Certified bond orders and spin densities of the anion of p-xylylene in the Hubbard model

The neutral parent is C₈H₈, with the SMILES C=C1C=CC(=C)C=C1. Its eight carbons, numbered in that order, have one π orbital each, and the eight bonds are 1–2–3–4–5–6, 7–8, 2–8 and 5–7. The Hamiltonian is H = −Σ tᵢⱼhᵢⱼ + U Σ nᵢ↑nᵢ↓, where hᵢⱼ = Σσ (c†ᵢσ cⱼσ + h.c.) hops along a bond. The hopping tᵢⱼ is 0.9 on 2–3, 2–8, 4–5 and 5–7, and 1.1 on the other bonds, with U = 3.

Consider the lowest state of this finite lattice model with nine π electrons and total spin S = Sᶻ = 1/2, or the equal mixture if there are several. We bound its expectation values of 11 local operators X, such as h₃₄, Sᶻ₁, n₃↑n₃↓ and S₃·S₄. A bond's order is ⟨hᵢⱼ⟩/2.

Bounds are rounded outwards (lower ones down, upper ones up). Ratios and percentages come from the printed numbers.

The Hückel levels are ±2.134, ±1.461, ±1.100 and ±0.427, so nine free electrons leave an open shell, with one in the orbital at 0.427. Atom by atom, the frontier orbital is (0.54, −0.21, −0.28, 0.28, 0.21, −0.54, 0.28, −0.28) at 0.427. A Lanczos vector of spin 1/2 over 3920 determinants shows that the lowest doublet has ⟨H⟩ ≤ −3.4726, against −2.5367 for the best determinant found, a correlation energy of 0.9359. So that doublet's ⟨X⟩ lies between the least and greatest values over all moments that obey its ceiling on ⟨H⟩, make ⟨A†B⟩ a positive semidefinite matrix, and have ⟨A†Z⟩ = 0 for Z = Σnᵢ − 9 and the total Sᶻ − 1/2 and S⁺. They are also invariant under the four permutations of the atoms that preserve H. A and B run over 1, cᵢσ, nᵢ, nᵢ↑nᵢ↓, cᵢ↑cᵢ↓ and the spins Sᵢ and the families below, together with adjoints, spin-rotated images and i ↔ j.

level | added | moments | ⟨H⟩ ≥ | room under the ceiling | room/correlation energy | seconds for all X
1 | nᵢ↓cᵢ↑ on the 8 atoms | 193 | −4.0631 | 0.5905 | 63% | 4.1
2 | Sᶻᵢcⱼ↑ + S⁻ᵢcⱼ↓ on the 8 bonds; Sᶻᵢcₖ↑ + S⁻ᵢcₖ↓ on the 10 pairs i, k two bonds apart | 725 | −3.6421 | 0.1695 | 18% | 45
3 | c†ⱼ↓cᵢ↑cᵢ↓ on the 8 bonds; c†ᵢσ cⱼσ′ and cᵢσ cⱼσ′ on the 8 bonds; nᵢcⱼ↑ on the 8 bonds | 1666 | −3.5460 | 0.0734 | 7.8% | 230
4 | stationarity conditions, ⟨[H, A†B]⟩ = 0, true of any eigenstate, for A and B of the form cᵢ↑ or nᵢ↓cᵢ↑ | 1666 | −3.5390 | 0.0664 | 7.1% | 220

Each end of each interval on ⟨X⟩ has its own verified certificate.

X | free electrons | level 1 | level 2 | level 3 | level 4 | symmetry-averaged trial state
h₁₂ | 1.431 | [0.58, 1.75] | [0.90, 1.54] | [1.024, 1.442] | [1.132, 1.339] | 1.271
h₂₃ | 0.894 | [0.35, 1.19] | [0.62, 1.02] | [0.685, 0.959] | [0.758, 0.880] | 0.803
h₃₄ | 1.568 | [0.67, 1.77] | [1.04, 1.61] | [1.164, 1.537] | [1.265, 1.449] | 1.406
h₃₄ − h₂₃ | 0.674 | [−0.37, 1.28] | [0.11, 0.91] | [0.263, 0.799] | [0.407, 0.671] | 0.603
Sᶻ₁ | 0.148 | [−0.23, 0.35] | [−0.02, 0.33] | [0.073, 0.292] | [0.119, 0.258] | 0.210
Sᶻ₂ | 0.022 | [−0.22, 0.29] | [−0.18, 0.16] | [−0.108, 0.089] | [−0.070, 0.031] | −0.030
Sᶻ₃ | 0.040 | [−0.11, 0.22] | [−0.033, 0.116] | [−0.006, 0.082] | [0.011, 0.069] | 0.035
n₂↑n₂↓ | 0.272 | [0.05, 0.48] | [0.13, 0.37] | [0.169, 0.326] | [0.223, 0.272] | 0.245
n₃↑n₃↓ | 0.290 | [0.05, 0.33] | [0.135, 0.277] | [0.159, 0.256] | [0.190, 0.231] | 0.212
S₂·S₃ | −0.074 | [−0.61, 0.61] | [−0.214, −0.022] | [−0.179, −0.053] | [−0.156, −0.064] | −0.103
S₃·S₄ | −0.228 | [−0.67, 0.67] | [−0.48, −0.19] | [−0.435, −0.266] | [−0.396, −0.292] | −0.360

Level 2 proves that bond 3–4 has a higher order than 2–3 and that the interaction lowers ⟨n₃↑n₃↓⟩. Level 3 proves that the interaction lowers ⟨S₃·S₄⟩. No level proves that the spin density on atom 2 is negative, as in the trial state. Subtracting level 4's intervals of h₃₄ and h₂₃ would give [0.385, 0.691], 1.16 times as wide as bounding the difference itself. Stationarity narrows the intervals by 27% for S₂·S₃ up to 69% for n₂↑n₂↓.

A worse trial state raises the ceiling. At level 3 the interval for h₂₃ then grows like this:

ceiling raised by | room | interval | width/√room
0 | 0.0734 | [0.685, 0.959] | 1.0
0.07 | 0.1434 | [0.626, 1.007] | 1.0
0.2 | 0.2734 | [0.544, 1.069] | 1.0
1 | 1.0734 | [0.245, 1.266] | 0.99

From the first row to the third, the width goes as the room to the power 0.49, near the ½ expected if the least energy at fixed ⟨X⟩ is quadratic in ⟨X⟩.